The spin of six strongly repelling electrons on a seven-site cluster with 10 bonds

The seven sites have one orbital each, and the 10 bonds are 1–2–…–7, 1–4, 1–7, 2–7 and 3–5. The Hamiltonian is H = −t Σ hᵢⱼ + U Σ nᵢ↑nᵢ↓, where hᵢⱼ = Σσ (c†ᵢσ cⱼσ + h.c.) hops along a bond. Here t = −1, so energies are in units of |t|.

This finite Hubbard model holds six electrons, and E(S) is its lowest energy with total spin S. Which spin does the ground state have at large U, and from which U on can that be proved?

Each U that suffices for the proof is rounded up, as are bounds marked ≤, and any U up to which a trial state wins is rounded down. Ratios and percentages come from the printed numbers.

The one-electron levels are −2, −1.7093, −1.4142, 0, 0.8061, 1.4142 and 2.9032. The fully polarized state fills the lowest six, for an energy of −2.9032 at any U. There is one hole, and the product of the matrix elements −t is positive around every loop, so Nagaoka's theorem puts that state among the lowest at U = ∞. Let T be the hopping, P project on states with no doubly occupied site, and Q = 1 − P. At U = ∞ only PTP is left.

S | multiplets in P | in Q | lowest of T | lowest of PTP
0 | 35 | 455 | −10.2470 | −2.6930
1 | 63 | 525 | −8.8328 | −2.7380
2 | 35 | 105 | −6.3174 | −2.8284
3 | 7 | 0 | −2.9032 | −2.9032

The septet wins at U = ∞, and since that state feels no repulsion, its energy E* ≈ −2.9032 is an upper bound at every U. For another spin, let γ be the height of PTP above E*, and κ the depth of T below E*, so that Q(H − E*)Q ≥ U − κ. With B = QTP, the Schur complement shows that this spin lies above E* once U > κ + ‖B(PTP − E*)⁻¹B†‖, and more crudely once U > κ + ‖B‖²/γ. For S = 0 the crude value is about 7.3438 + 23.00/0.2102. Keeping all of QHQ gives the exact U at which the spin passes E*. Each value is rounded up and verified (0.3 s in all), and covers every larger U.

S | κ | γ | ‖B‖² | U that suffices: crude | with the resolvent | with all of QHQ
0 | 7.3438 | 0.2102 | 23.00 | 117 | 96.7 | 89.1
1 | 5.9296 | 0.1652 | 19.61 | 125 | 80.7 | 74.5
2 | 3.4142 | 0.0748 | 12.11 | 166 | 56.4 | 52.5

So the ground state is a septet for every U ≥ 89.1. The crude test asks for 1.86 times that, and the resolvent for 1.09 times. The limit is set by S = 0, although S = 2 comes closer at U = ∞. Trial states show where full polarization fails. Moving the top electron to the lowest orbital with its spin reversed gains 3.4142, and costs U times the double occupancy Σ⟨nᵢ↑⟩⟨nᵢ↓⟩ = 4×0.709×0.250 ≈ 0.709. A Gutzwiller factor g on the doubly occupied amplitudes trades one for the other.

g | ⟨T⟩ − E* ≤ | double occupancy ≤ | beats E* for U <
1 | −3.4142 | 0.70886 | 4.81
0.7 | −3.2509 | 0.54401 | 5.97
0.5 | −2.7959 | 0.37837 | 7.38
0.3 | −1.8150 | 0.17974 | 10.09
0.2 | −1.0938 | 0.08875 | 12.32
0.1 | −0.2681 | 0.02377 | 11.27
0.05 | 0.1548 | 0.00605 | never

The best state with one reversed spin beats E* up to U = 52.4, and one with S = 0 up to 89. The threshold for full polarization therefore lies between 89 and 89.1. The table's best Gutzwiller state gets to 14% of the latter. Uncertified values of E(S) − E*, for the spins that depend on U, are:

U | S = 0 | S = 1 | S = 2
2 | −5.125 | −4.024 | −2.200
5 | −3.107 | −2.309 | −1.153
10 | −1.654 | −1.126 | −0.494
20 | −0.740 | −0.473 | −0.135
50 | −0.167 | −0.083 | −0.004
100 | 0.023 | 0.043 | 0.036
200 | 0.117 | 0.105 | 0.056

Other electron numbers N < 7 go the same way.

N | E* | other S | κ | γ | ‖B‖² | U with the resolvent | with all of QHQ
2 | −3.7093 (S = 1) | 0 | 0.2907 | 0.1352 | 11.71 | 5.55 | 1.55
3 | −5.1235 (S = 3/2) | 1/2 | 0.5858 | 0.4454 | 12.67 | 8.31 | 4.27
4 | −5.2818 (S = 1) | 0 | 2.1368 | 0.0179 | 20.11 | 333 | 328
4 | the same | 2 | −0.1583 | 0.1583 | 0.00 | 0 | 0
5 | −4.7142 (S = 1/2) | 3/2 | 2.4093 | 0.0954 | 13.24 | 59.7 | 55.8
5 | the same | 5/2 | −0.3968 | 0.3968 | 0.00 | 0 | 0